Sharing out the kinetic energy in H₈⁷⁺ as a piece of the triangular lattice

Nuclei 1–8, each of charge 1, are fixed in the xy plane at (0,2), (2,2), (3,1), (3,3), (4,0), (4,4), (5,1) and (5,3), with x in units of 0.25 and y in units of 0.25√3. An electron in ℝ³, at distances r₁, …, r₈ from them, has H = −½Δ − 1/r₁ − … − 1/r₈ in atomic units. How well do fragments of fewer than 8 nuclei bound its ground energy E from below?

Bounds are rounded outwards (lower ones down, upper ones up). Gaps, and the percentages of them closed, come from the printed bounds.

The point group C₂v makes the sites within {3,4}, {5,6} and {7,8} equivalent. The distances are
site | to 1 | to 2 | to 3 | to 4 | to 5 | to 6 | to 7 | to 8
1 | 0 | 0.5 | 0.866 | 0.866 | 1.32 | 1.32 | 1.32 | 1.32
2 | 0.5 | 0 | 0.5 | 0.5 | 1 | 1 | 0.866 | 0.866
3 | 0.866 | 0.5 | 0 | 0.866 | 0.5 | 1.32 | 0.5 | 1
5 | 1.32 | 1 | 0.5 | 1.32 | 0 | 1.73 | 0.5 | 1.32
7 | 1.32 | 0.866 | 0.5 | 1 | 0.5 | 1.32 | 0 | 0.866

If H is an average of Hamiltonians with charges on fewer sites, E is at least the average of their ground energies, since H's ground state is a trial state for each of these fragments. If each fragment's weight is shared among its images under C₂v, it's enough to match the total charges 1 on {1}, 1 on {2}, 2 on {3,4}, 2 on {5,6} and 2 on {7,8}. Single atoms do best with charge 8 each and the weights 1/8, 1/8, 1/4, 1/4 and 1/4, which gives E ≥ −32. For more sites, a search with linear programs picks weights, and charges in steps of 0.5. Beyond pairs it skips some sets of sites, favouring the most spread out. Pairs are certified in spheroidal coordinates, larger fragments by Birman–Schwinger.

With nearest-neighbour pairs:
−½Δ − 4/r₁ − 4/r₂ (sites 0.5 apart) ≥ −17.65, weight 1/4
−½Δ − 4/r₃ − 4/r₅ (sites 0.5 apart) ≥ −17.65, weight 1/4
−½Δ − 4/r₃ − 4/r₇ (sites 0.5 apart) ≥ −17.65, weight 1/4
−½Δ − 4/r₅ − 4/r₇ (sites 0.5 apart) ≥ −17.65, weight 1/4
The charges add up: (1/4)(4) = 1 on {1}; (1/4)(4) = 1 on {2}; (1/4)(4) + (1/4)(4) = 2 on {3,4}; (1/4)(4) + (1/4)(4) = 2 on {5,6}; (1/4)(4) + (1/4)(4) = 2 on {7,8}. So E ≥ −(1/4)(17.65) − (1/4)(17.65) − (1/4)(17.65) − (1/4)(17.65) ≥ −17.65.

With all pairs:
−½Δ − 4/r₁ − 4/r₇ (sites 1.32 apart) ≥ −11.35, weight 1/4
−½Δ − 4/r₂ − 4/r₇ (sites 0.866 apart) ≥ −13.62, weight 1/4
−½Δ − 4/r₃ − 4/r₆ (sites 1.32 apart) ≥ −11.35, weight 1/2
The charges add up: (1/4)(4) = 1 on {1}; (1/4)(4) = 1 on {2}; (1/2)(4) = 2 on {3,4}; (1/2)(4) = 2 on {5,6}; (1/4)(4) + (1/4)(4) = 2 on {7,8}. So E ≥ −(1/4)(11.35) − (1/4)(13.62) − (1/2)(11.35) ≥ −11.92.

With triples:
−½Δ − 2.5/r₁ − 2.5/r₃ − 3/r₈ (sites 0.866, 1.32, 1 apart) ≥ −9.91, weight 2/5
−½Δ − 2.5/r₂ − 3/r₅ − 3/r₆ (sites 1, 1, 1.73 apart) ≥ −9.82, weight 4/15
−½Δ − 2.5/r₂ − 3/r₅ − 3/r₈ (sites 1, 0.866, 1.32 apart) ≥ −10.72, weight 2/15
−½Δ − 2/r₃ − 3/r₄ − 2/r₇ (sites 0.866, 0.5, 1 apart) ≥ −9.83, weight 1/5
The charges add up: (2/5)(2.5) = 1 on {1}; (4/15)(2.5) + (2/15)(2.5) = 1 on {2}; (2/5)(2.5) + (1/5)(5) = 2 on {3,4}; (4/15)(6) + (2/15)(3) = 2 on {5,6}; (2/5)(3) + (2/15)(3) + (1/5)(2) = 2 on {7,8}. So E ≥ −(2/5)(9.91) − (4/15)(9.82) − (2/15)(10.72) − (1/5)(9.83) ≥ −9.98.

With quadruples:
−½Δ − 1.5/r₁ − 1.5/r₂ − 2.5/r₅ − 2.5/r₈ (sites 0.5, 1.32, 1.32, 1, 0.866, 1.32 apart) ≥ −9.02, weight 26/305
−½Δ − 1.5/r₁ − 1.5/r₃ − 2.5/r₄ − 2/r₇ (sites 0.866, 0.866, 1.32, 0.866, 0.5, 1 apart) ≥ −9.54, weight 29/61
−½Δ − 2.5/r₁ − 1.5/r₃ − 3/r₆ − 2/r₇ (sites 0.866, 1.32, 1.32, 1.32, 0.5, 1.32 apart) ≥ −10.04, weight 17/305
−½Δ − 2/r₁ − 1.5/r₃ − 1.5/r₇ − 2.5/r₈ (sites 0.866, 1.32, 1.32, 0.5, 1, 0.866 apart) ≥ −8.83, weight 3/305
−½Δ − 2/r₂ − 1.5/r₅ − 2.5/r₆ − 1.5/r₇ (sites 1, 1, 0.866, 1.73, 0.5, 1.32 apart) ≥ −8.36, weight 38/305
−½Δ − 2.5/r₂ − 1.5/r₅ − 3/r₆ − 2/r₇ ≥ −10.79, weight 76/305
The charges add up: (26/305)(1.5) + (29/61)(1.5) + (17/305)(2.5) + (3/305)(2) = 1 on {1}; (26/305)(1.5) + (38/305)(2) + (76/305)(2.5) = 1 on {2}; (29/61)(4) + (17/305)(1.5) + (3/305)(1.5) = 2 on {3,4}; (26/305)(2.5) + (17/305)(3) + (38/305)(4) + (76/305)(4.5) = 2 on {5,6}; (26/305)(2.5) + (29/61)(2) + (17/305)(2) + (3/305)(4) + (38/305)(1.5) + (76/305)(2) = 2 on {7,8}. So E ≥ −(26/305)(9.02) − (29/61)(9.54) − (17/305)(10.04) − (3/305)(8.83) − (38/305)(8.36) − (76/305)(10.79) ≥ −9.69.

All 8 nuclei together, with 11 Sturmian shells each, give −9.3422 ≤ E ≤ −9.3376 in 3.2 s. Gaps are measured from −9.3376.
fragments | site sets tried | lower | gap/(−E) | previous gap closed | added time
atoms | 5 | −32 | 243% | – | –
nearest-neighbour pairs | 5 | −17.65 | 89% | 63% | 70 ms
all pairs | 16 | −11.92 | 28% | 69% | 0.3 s
triples | 14 | −9.98 | 6.9% | 75% | 21 s
quadruples | 13 | −9.69 | 3.8% | 45% | 35 s

By weight, the chosen pairs are 1.21 apart, against 0.928 over all 28 pairs. Searching again without one pair and its equivalents takes −11.92 to −12.27 for {1,7}, −12.22 for {3,6} and −12.05 for {2,7}. The pair bound lets each fragment choose its own state, with these uncertified moments:
state | ⟨−½Δ⟩ | ⟨1/r⟩ at 1 | ⟨1/r⟩ at 2 | ⟨1/r⟩ at 3,4 | ⟨1/r⟩ at 5,6 | ⟨1/r⟩ at 7,8
{1,7}, charges 4, 4 | 7.14 | 2.31 | – | – | – | 2.31
{2,7}, charges 4, 4 | 7.21 | – | 2.60 | – | – | 2.60
{3,6}, charges 4, 4 | 7.14 | – | – | 2.31 | 2.31 | –
all 8 | 2.8 | 1.23 | 1.97 | 1.81 | 1.18 | 1.48
On average they pay 7.16 of kinetic energy for 19.1 of attraction, where the real state pays 2.8 for 12.1.